Sums of squares for a spin-½ chain with XZX, XZ and YY terms

Each site n ∈ ℤ has a spin ½, with Pauli matrices Xₙ, Yₙ, Zₙ, and

H = Σₙ [XₙZₙ₊₁Xₙ₊₂ − 0.25 XₙZₙ₊₁ − 1.5 YₙYₙ₊₁].

Bound the ground-state energy per site, e, by writing H as a constant plus squares.

Bounds are rounded outwards (lower ones down, upper ones up), but values after ≈ are rounded to the nearest. Gaps come from the printed numbers.

Term by term, e ≥ −2.75. Anticommuting terms do better, with a term shared among its translates where that helps: (−0.125X₁Z₂ − 0.125X₂Z₃)² = 0.03125 and (X₁Z₂X₃ − 1.5Y₃Y₄)² = 3.25, so e ≥ −√0.03125 − √3.25 ≥ −1.980.

A square A†A has a nonnegative mean, and a Pauli string's lies in [−1, 1]. Write ≃ for equality once summed over translates.
A = 8 − 6Y₁Y₂ − X₂Z₃ + 4X₂Z₃X₄ has A†A = 117 − 8X₄ − 96Y₁Y₂ − 16X₂Z₃ + 64X₂Z₃X₄ ≃ 117 − 8X₁ − 16X₁Z₂ − 96Y₁Y₂ + 64X₁Z₂X₃.
The summand of H is then ≃ 0.015625 A†A − 1.828125 + 0.125 X₁, so e ≥ −1.828125 − 0.125 = −1.953125.

A better choice:
B = 4 − 3Y₁Y₂ − X₂Z₃ + 2X₂Z₃X₄ has B†B = 30 − 4X₄ − 24Y₁Y₂ − 8X₂Z₃ + 16X₂Z₃X₄ ≃ 30 − 4X₁ − 8X₁Z₂ − 24Y₁Y₂ + 16X₁Z₂X₃.
C = 4 + X₃ − 3Y₃Y₄ + 2X₁Z₂X₃ has C†C = 30 + 8X₃ + 4X₁Z₂ − 24Y₃Y₄ + 16X₁Z₂X₃ ≃ 30 + 8X₁ + 4X₁Z₂ − 24Y₁Y₂ + 16X₁Z₂X₃.
The summand of H is then ≃ (1/24) B†B + (1/48) C†C − 15/8, so e ≥ −15/8 ≈ −1.8750.

A better choice:
D = 11 − 7Y₁Y₂ − 2X₂Z₃ − 2Y₄Y₅ + 6X₂Z₃X₄ has D†D = 214 − 24X₄ − 154Y₁Y₂ − 44X₂Z₃ − 44Y₄Y₅ + 132X₂Z₃X₄ + 8X₂Z₃Y₄Y₅ + 28Y₁Y₂Y₄Y₅ ≃ 214 − 24X₁ − 44X₁Z₂ − 198Y₁Y₂ + 132X₁Z₂X₃ + 8X₁Z₂Y₃Y₄ + 28Y₁Y₂Y₄Y₅.
E = 2 − 12Y₁Y₂ + 3iY₁Z₂ + 9Y₄Y₅ + 4iZ₁Y₃ has E†E = 254 + 72X₂ − 48Y₁Y₂ + 36Y₄Y₅ + 96X₁Y₂Y₃ − 216Y₁Y₂Y₄Y₅ ≃ 254 + 72X₁ − 12Y₁Y₂ + 96X₁Y₂Y₃ − 216Y₁Y₂Y₄Y₅.
F = 11 + X₃ + X₁Z₂ − 2X₂Z₃ − 9Y₃Y₄ + 6X₁Z₂X₃ has F†F = 244 + 34X₃ + 34X₁Z₂ − 44X₂Z₃ − 198Y₃Y₄ − 24X₁Y₂Y₃ + 134X₁Z₂X₃ − 18X₁Z₂Y₃Y₄ ≃ 244 + 34X₁ − 10X₁Z₂ − 198Y₁Y₂ − 24X₁Y₂Y₃ + 134X₁Z₂X₃ − 18X₁Z₂Y₃Y₄.
The summand of H is then ≃ 0.00516 D†D + 0.0006 E†E + 0.00238 F†F − 1.83736 − 0.00028 X₁ + 0.00084 X₁Z₂ + 0.00012 Y₁Y₂ − 0.00048 X₁Y₂Y₃ − 0.00004 X₁Z₂X₃ + 0.00156 X₁Z₂Y₃Y₄ − 0.01488 Y₁Y₂Y₄Y₅, so e ≥ −1.85556, after subtracting the sizes of the leftover strings.

Matrix-product states of bond dimension χ give e ≤ −1.625 (χ = 2), −1.672 (χ = 4), −1.695 (χ = 8), −1.697 (χ = 16) and −1.698 (χ = 32). From its unrounded means, the best has ⟨D†D⟩ = 14.3, ⟨E†E⟩ = 50 and ⟨F†F⟩ = 19.3. With their weights these contribute 0.074 + 0.030 + 0.046 = 0.150 to its excess of about 0.158 over −1.85556, and the leftover strings the rest. The best product state found has −1.500, which puts the correlation energy at about 0.198. Gaps to −1.698 below are fractions of that.

A semidefinite program finds the best squares built from all strings, of limited length, in a window of sites, with leftover terms of H bounded by their size:

most factors | most sites spanned | window | strings | e ≥ | gap | time
1 | 1 | 4 | 13 | −2.75 | 531% | 0.02 s
1 | 1 | 12 | 37 | −2.75 | 531% | 0.03 s
2 | 2 | 4 | 40 | −1.838 | 71% | 0.04 s
2 | 2 | 10 | 112 | −1.823 | 63% | 0.4 s
2 | 3 | 6 | 100 | −1.823 | 63% | 0.2 s
3 | 3 | 4 | 112 | −1.827 | 65% | 0.2 s
3 | 3 | 6 | 208 | −1.822 | 63% | 2 s
2 | 3 | 10 | 184 | −1.791 | 47% | 3 s

So −1.791 ≤ e ≤ −1.698. The lower bound comes from the row (2, 3, 10), by a separate certificate that is not printed. The row (2, 2, 10) falls from −1.823 to −1.953 when the squares may not use Xₙ anywhere, −1.841 without YₙZₙ₊₁, −1.835 without ZₙXₙ₊₁, −1.834 without XₙYₙ₊₁, −1.833 without ZₙYₙ₊₁, −1.832 without YₙXₙ₊₁, −1.831 without XₙXₙ₊₁ and −1.827 without XₙZₙ₊₁. Other strings, which it uses no more than these, were not tested.

uncertified mean | best row's optimum | trial state
XₙZₙ₊₁Xₙ₊₂ | −0.498 | −0.427
XₙZₙ₊₁ | 0.151 | 0.223
YₙYₙ₊₁ | 0.836 | 0.811
Xₙ | −0.117 | −0.193
XₙYₙ₊₁Yₙ₊₂ | −0.122 | −0.187
XₙZₙ₊₁Yₙ₊₂Yₙ₊₃ | 0.106 | 0.152
YₙYₙ₊₁Yₙ₊₃Yₙ₊₄ | 0.871 | 0.753